A one-dimensional cluster A₄B with contact forces

The real line holds four bosons A of mass 1 and one particle B of mass 5. H = Σpᵢ²/2mᵢ + Σgᵢⱼδ(xᵢ − xⱼ) over ten pairs (ħ = 1), where g(AA) = 0 and g(AB) = −1. Is A₄B stable, and where is the bottom E of its spectrum?

Decimal bounds, including those on the margin of stability, are rounded outwards (lower ones down, upper ones up). Percentages come from the printed bounds.

A pair of reduced mass μ has the cusp exp(−κ|x|), with κ = −μg: κ(AA) = 0 × 1/2 = 0 and κ(AB) = 1 × 5/6 = 5/6. So AB is bound at −½ × 5/6 × 1 = −5/12.

Hall–Post: the internal kinetic energy is the sum of the pairs' relative ones with weights (mᵢ + mⱼ)/9, and each weight divides that pair's energy. That gives E ≥ −4 × (5/12)/(2/3) = −5/2 = −2.5000.

Barta: E is at least the least Hψ/ψ of any positive ψ. The product ψ of the ten cusps cancels every δ, and decays in each gap at the rate a = Σκ of the pairs spanning it. With vᵢ = −∂ᵢ ln ψ/mᵢ, the three orderings up to reflection have
ordering | a | v | Hψ/ψ = −Σ½mv² | probability
AAAAB | 5/6, 5/3, 5/2, 10/3 | −5/6, −5/6, −5/6, −5/6, 2/3 | −25/72 − 25/72 − 25/72 − 25/72 − 10/9 = −5/2 | 1/8
AAABA | 5/6, 5/3, 5/2, 5/6 | −5/6, −5/6, −5/6, 1/3, 5/6 | −25/72 − 25/72 − 25/72 − 5/18 − 25/72 = −5/3 | 1/2
AABAA | 5/6, 5/3, 5/3, 5/6 | −5/6, −5/6, 0, 5/6, 5/6 | −25/72 − 25/72 − 25/72 − 25/72 = −25/18 | 3/8
The least value, in AAAAB, proves E ≥ −5/2 = −2.5000. The probabilities go as 1/Πa, halved for AABAA with no separate mirror image, and averaging gives E ≤ −5/3 ≤ −1.6666.

The v need not be a gradient. Squaring ∂ᵢ + mᵢvᵢ proves E ≥ −max Σ½mv² whenever the separation speeds of two neighbours, before and after their exchange, add up to at least −2g: 0 for AA and 2 for AB. The optimum rounds to this, with v reversed and negated in mirror images.
ordering | v | Σ½mv²
AAAAB | −0.69, −0.69, −0.69, −0.69, 0.55 | 1.70845
AAABA | −0.8, −0.8, −0.8, 0.28, 1.04 | 1.6968
AABAA | −0.92, −0.92, 0, 0.92, 0.92 | 1.6928
In AAABA, for instance, AA has 2 × 0 = 0, AB has 1.08 + 0.92 = 2 with AABAA and BA has 0.76 + 1.24 = 2 with AAAAB. Hence E ≥ −1.70845.

For an upper bound, let the rate in a gap depend freely on the two groups that it separates: a = 0.9 for A–A₃B, 3.1 for B–A₄, 1.7 for A₂–A₂B and 2.5 for AB–A₃.
ordering | probability | v | Σ½mv² | contacts Σga
AAAAB | 0.1433 | −0.9, −0.8, −0.8, −0.6, 0.62 | 2.186 | −3.1
AAABA | 0.4937 | −0.9, −0.8, −0.8, 0.32, 0.9 | 1.706 | −2.5 − 0.9 = −3.4
AABAA | 0.3630 | −0.9, −0.8, 0, 0.8, 0.9 | 1.450 | −1.7 − 1.7 = −3.4
The unrounded entries give E ≤ −1.6751, and sums of 3, 8 and 24 such functions, with identical particles told apart and then symmetrized, give −1.6833, −1.6842 and −1.6848 (7.5 s).

Against E ≤ −1.6848, relative gaps are 48% for Hall–Post, 48% for Barta and 0.77% for the unrounded v, whose bound is −1.6977 (10 ms). Uncertified, the optimum's multipliers (and the trial state) give probability 0.492 (0.497) to AAABA, 0.322 (0.343) to AABAA and 0.186 (0.160) to AAAAB, while ⟨δ⟩ is 0.42 (0.44) for AA and 0.85 (0.84) for AB.

The same bound on the fragments gives thresholds of at least −1.2665 for A + A₃B, at least −0.8393 for A₂ + A₂B, −5/12 for AB + A₃ and 0 for B + A₄. So A₄B is stable, by at least 0.4183, or about 25% of |E|.